Bounds on the strength of the ¹A₁ → ¹B₂ line of 3-aminoaniline

3-Aminoaniline, C₆H₈N₂, is the planar ring C(NH₂)–CH–C(NH₂)–CH–CH–CH, numbered 1 to 6 in that order, with N7 on C1 and N8 on C3. The ring atoms lie on a circle in the yz plane, with z pointing from its centre to C2 and numbers increasing from +z towards +y, and outside bonds are radial (120° angles within substituents). Its bonds, and their symmetric copies, are C1–C2 = 1.41, C3–C4 = 1.41, C4–C5 = 1.39, C1–N7 = 1.38, N–H = 1.01 and C–H = 1.09 Å. Ĥ is the Coulomb Hamiltonian of 10 π electrons (48 more are frozen) in 8 orbitals: π₁² π₂² π₃² π₄² π₅² of Hartree–Fock (RHF) in cc-pVDZ, and the 3 virtual π combinations closest to the STO-3G space. Its rounded integrals define a finite-basis problem, not the continuum one. Energies are in mEh, with totals counted from E(RHF) = −340.789 Eh. The Fock levels are π₁ −533 (18% each on C1 and C3), π₂ −481 (35% each on N7 and N8), π₃ −401 (27% on C5), π₄ −295 (48% on C2), π₅ −262 (31% each on C4 and C6), π₆ 265 (38% on C5), π₇ 282 (29% each on C1 and C3) and π₈ 490 (18% each on C1 and C3). Percentages are uncertified weights of orbitals on atoms and, below, of vectors in excitations i → a of the RHF determinant (only the largest are listed). The active orbitals are then relaxed to minimize the mean energy of the two states below (CASSCF), and keep their names.

ψ₀ is the lowest of 606 ¹A₁ states and ψ₁ the lowest of 570 ¹B₂ states (in C₂v), ω above it. Bound T = |⟨ψ₁|Σy|ψ₀⟩|, with the sum over electrons, in bohr, and this component's oscillator strength f = ⅔ωT² (ω in Eh), given sharp floors under the next level of each symmetry. The trial pairs φ₀, φ₁ start from the determinant with RHF's occupations and its best combination of single excitations (rank 0/1), and are improved by the Ritz method in their Krylov spaces. Bounds are rounded outwards. Widths are taken from the printed bounds; other table entries, intermediate steps and diagnostics use unrounded values.

As an exception, the bounds on f come from the printed ones on T and ω. The sines s₀ and s₁ and the margin e are rounded up, and the percentage after “at least” down.

ψ₁ is 54% π₅ → π₆ and 24% π₄ → π₇. The second levels, rounded down and proved by untimed Cholesky factorizations, are β = 197 for ¹A₁ (50% π₄ → π₆) and 236 for ¹B₂ (29% π₃ → π₇). Filling the highest eigenvalues of y in these orbitals, 4.61, 2.36, 2.26, 0 and 0, with 10 electrons gives ‖Σy‖ ≤ 18.5.

A trial state with mean energy E and spread σ is within an angle tan θ ≤ σ/(β − E) of its target; call the resulting sines s₀ and s₁. Let t = |⟨φ₁|Σy|φ₀⟩|, and let Δ_j = √(‖Σy φ_j‖² − t²) be the size of whatever else the operator makes of φ_j. Splitting each ψ along and across its φ, Cauchy–Schwarz puts T within e = s₁Δ₀ + s₀Δ₁ + s₀s₁‖Σy‖ of t cos θ₀ cos θ₁.

At Krylov 8, tan θ₀ ≤ 5.339/(197 + 63.069) and tan θ₁ ≤ 8.022/(236 − 111.924), so s₀ = 0.0206 and s₁ = 0.0646. There t = 0.5205, Δ₀ = 2.58 (60% π₄ → π₇ and 25% π₅ → π₆) and Δ₁ = 2.45 (23% π₃ → π₆ and 18% π₅² → π₆²). So e = 0.0646×2.58 + 0.0206×2.45 + 0.0206×0.0646×18.5 ≈ 0.242, and T lies between 0.9977×0.5205 − e and 0.5205 + e, in [0.27, 0.77]. Temple's corrections σ²/(β − E) are 0.110 and 0.519, which put ω in [174.47, 175.11] about E₁ − E₀ = 174.993.
trial pair | dimensions | ms | t | Δ₀ | Δ₁ | s₀ | s₁ | T | ω | f
rank 0/1 | 1/7 | 0.6 | 0.7698 | 3.09 | 3.37 | 0.738 | 1.000 | [0, 20] | [−6325, 457] | ≤ 130
Krylov 2 | 2/2 | 3 | 0.6808 | 2.77 | 2.79 | 0.351 | 0.768 | [0, 8.8] | [31, 217] | [0, 12]
Krylov 4 | 4/4 | 6 | 0.5941 | 2.60 | 2.52 | 0.123 | 0.275 | [0, 2.3] | [165, 180] | [0, 0.64]
Krylov 6 | 6/6 | 9 | 0.5520 | 2.58 | 2.47 | 0.0467 | 0.123 | [0, 1.1] | [173.2, 175.7] | [0, 0.15]
Krylov 8 | 8/8 | 12 | 0.5205 | 2.58 | 2.45 | 0.0206 | 0.0646 | [0.27, 0.77] | [174.47, 175.11] | [0.008, 0.070]
Krylov 12 | 12/12 | 16 | 0.4786 | 2.58 | 2.44 | 0.00205 | 0.0172 | [0.42, 0.53] | [174.882, 174.920] | [0.020, 0.033]
Krylov 16 | 16/16 | 21 | 0.4670 | 2.59 | 2.43 | 0.000221 | 0.00308 | [0.458, 0.476] | [174.910, 174.912] | [0.0244, 0.0265]
Krylov 24 | 24/24 | 28 | 0.4665 | 2.59 | 2.43 | 2.65×10⁻⁶ | 4.74×10⁻⁵ | [0.46634, 0.46661] | [174.911, 174.912] | [0.025358, 0.025389]

At Krylov 24, 95% of e comes from the upper state's angle alone; the upper state is 124 below its β, and the lower one 260. T's interval, of first order in the errors, is 0.058% of its middle wide, while ω's, of second order, is 0.00057%. This space has no diffuse or outer correlating orbitals, so the real line can lie far from the model's. The starting pair gives f = 0.0885, at least 248% too high.